Completing the square for LiH₆⁸⁺ as a centred square bipyramid

Nucleus 1 (charge 3) is at (0,0,0); nuclei 2–5 (charge 1) are at height z = 0, 1.5 from the z axis, at azimuths 0°, 90°, 180° and 270°; nucleus 6 (charge 1) is at (0,0,1.2); nucleus 7 (charge 1) is at (0,0,−1.2). They are held fixed. An electron in ℝ³, at distances r₁, …, r₇ from them, has H = −½Δ − 3/r₁ − 1/r₂ − … − 1/r₇ in atomic units. We bound its ground energy E from below by an inequality that holds point by point.

Bounds are rounded outwards (lower ones down, upper ones up). Gaps, and the percentages of them closed, come from the printed numbers.

For any real vector field F, ‖∇ψ + Fψ‖² ≥ 0 shows that E is at least the infimum of W = V + ½div F − ½|F|², V being H's potential. With unit vectors uᵢ pointing away from the nuclei, div uᵢ = 2/rᵢ. So F = 3u₁ + u₂ + u₃ + u₄ + u₅ + u₆ + u₇ cancels V exactly, but reaches |F| = 9 far away and proves only E ≥ −40.5.

The point group D₄h makes the sites within {2–5} and {6,7} equivalent. The distances are
site | to 1 | to 2 | to 3 | to 4 | to 5 | to 6 | to 7
1 | 0 | 1.5 | 1.5 | 1.5 | 1.5 | 1.2 | 1.2
2 | 1.5 | 0 | 2.12 | 3 | 2.12 | 1.92 | 1.92
6 | 1.2 | 1.92 | 1.92 | 1.92 | 1.92 | 0 | 2.4

Keep those cusps but let F = Σ fᵢuᵢ weaken with tᵢ = rᵢ/(rᵢ + 1.5). Then V + ½div F = Σ [(fᵢ − Zᵢ)/rᵢ + ½uᵢ·∇fᵢ], Zᵢ being the charges. Tuning the coefficients, and then searching among round ones nearby, gives
f₁ = 3 − t₁ + 3t₁² + t₁(t₂+t₃+t₄+t₅) + 2t₁(t₆+t₇),
f₂ = 1 − 3t₂ − 3t₂² − 1.5t₂t₁ + 0.5t₂(t₃+t₅) + 1.5t₂t₄ + t₂(t₆+t₇),
f₆ = 1 − 2t₆ − 1.5t₆² + 1.5t₆t₁ + 0.5t₆t₇,
and the others by symmetry. Far away every t is 1, so Σ fᵢ = 13 + 4×(−2) + 2×(−0.5) = 4 and W = −8. At some nearer points, in floating point, with W from the two rounded columns before it:
point | all tᵢ | all fᵢ | V + ½div F | ½F² | W
midway 1–6 | 0.29 0.52 0.52 0.52 0.52 0.29 0.55 | 4.03 −0.48 −0.48 −0.48 −0.48 0.51 −0.23 | −5.086 | 3.328 | −8.414
midway 1–2 | 0.33 0.33 0.53 0.60 0.53 0.49 0.49 | 4.31 0.30 −0.51 −0.98 −0.51 0.04 0.04 | −4.556 | 3.419 | −7.975
midway 2–6 | 0.39 0.39 0.54 0.61 0.54 0.39 0.57 | 4.63 0.08 −0.60 −1.02 −0.60 0.33 −0.17 | −4.399 | 4.357 | −8.756
midway 2–3 | 0.41 0.41 0.41 0.61 0.61 0.52 0.52 | 4.81 0.01 0.01 −1.02 −1.02 0.02 0.02 | −4.164 | 4.551 | −8.715
1.5 beyond 2, seen from the centroid | 0.67 0.50 0.69 0.75 0.69 0.68 0.68 | 7.24 −0.16 −1.10 −1.58 −1.10 −0.15 −0.15 | −1.990 | 5.275 | −7.265
At a nucleus W stays finite, but can depend on the direction of approach: −8.90 at 1, −6.84 ± 1.72 at 2 and −7.70 ± 1.26 at 6. The lowest value that a search finds is −9.037, at the distances 0.65, 1.9, 1.9, 1.3, 1.3, 1.7, 0.93 from the nuclei. Points prove nothing between them, so interval arithmetic covers space, up to symmetry, with about 60000 boxes, and proves W ≥ −9.04 in all of them and beyond. Hence E ≥ −9.04.

W is concave in the coefficients, so tuning them is a convex problem. The proved floors below come from unrounded coefficients, tuned with a penalty on their size and a margin far away to spare boxes; the last column is the optimum without those, on sample points and uncertified. If ten million boxes give no proof, the penalty is raised, and the table counts only the last try. Gaps are measured from the top of −8.842 ≤ E ≤ −8.815, which 19 Sturmian shells give in 5.9 s.
terms in fᵢ | coefficients | E ≥ | gap/(−E) | boxes | time | optimum
tᵢ | 3 | −10.2 | 16% | 2000 | 0.5 s | −10.0
up to tᵢ² | 6 | −9.56 | 8.5% | 50000 | 0.8 s | −9.53
up to tᵢ⁴ | 12 | −9.02 | 2.3% | 3000000 | 11 s | −8.97
up to tᵢ², tᵢtⱼ | 15 | −8.96 | 1.6% | 2000000 | 29 s | −8.85
up to tᵢ³, tᵢtⱼ | 18 | −8.96 | 1.6% | 200000 | 2.4 s | −8.85
up to tᵢ⁴, tᵢtⱼ, tᵢ²tⱼ, tᵢtⱼ² | 39 | −8.868 | 0.60% | 3000000 | 33 s | −8.833
Row 5's own tuning proved only −9, so it shows the floor of an earlier field in its family.

From the optimum −9.53, two more powers of tᵢ close 78% of the gap, and the products tᵢtⱼ instead close 95%. Leaving out one product and its symmetric partners lowers the optimum −8.85 to −8.89 for t₁t₂ (1.5 apart), −8.86 for t₁t₆ (1.2 apart) and −8.86 for t₂t₆ (1.92 apart), but widens the fourth row's optimal gap by under a fifth for t₂t₃ (2.12 apart), t₂t₄ (3 apart) or t₆t₇ (2.4 apart).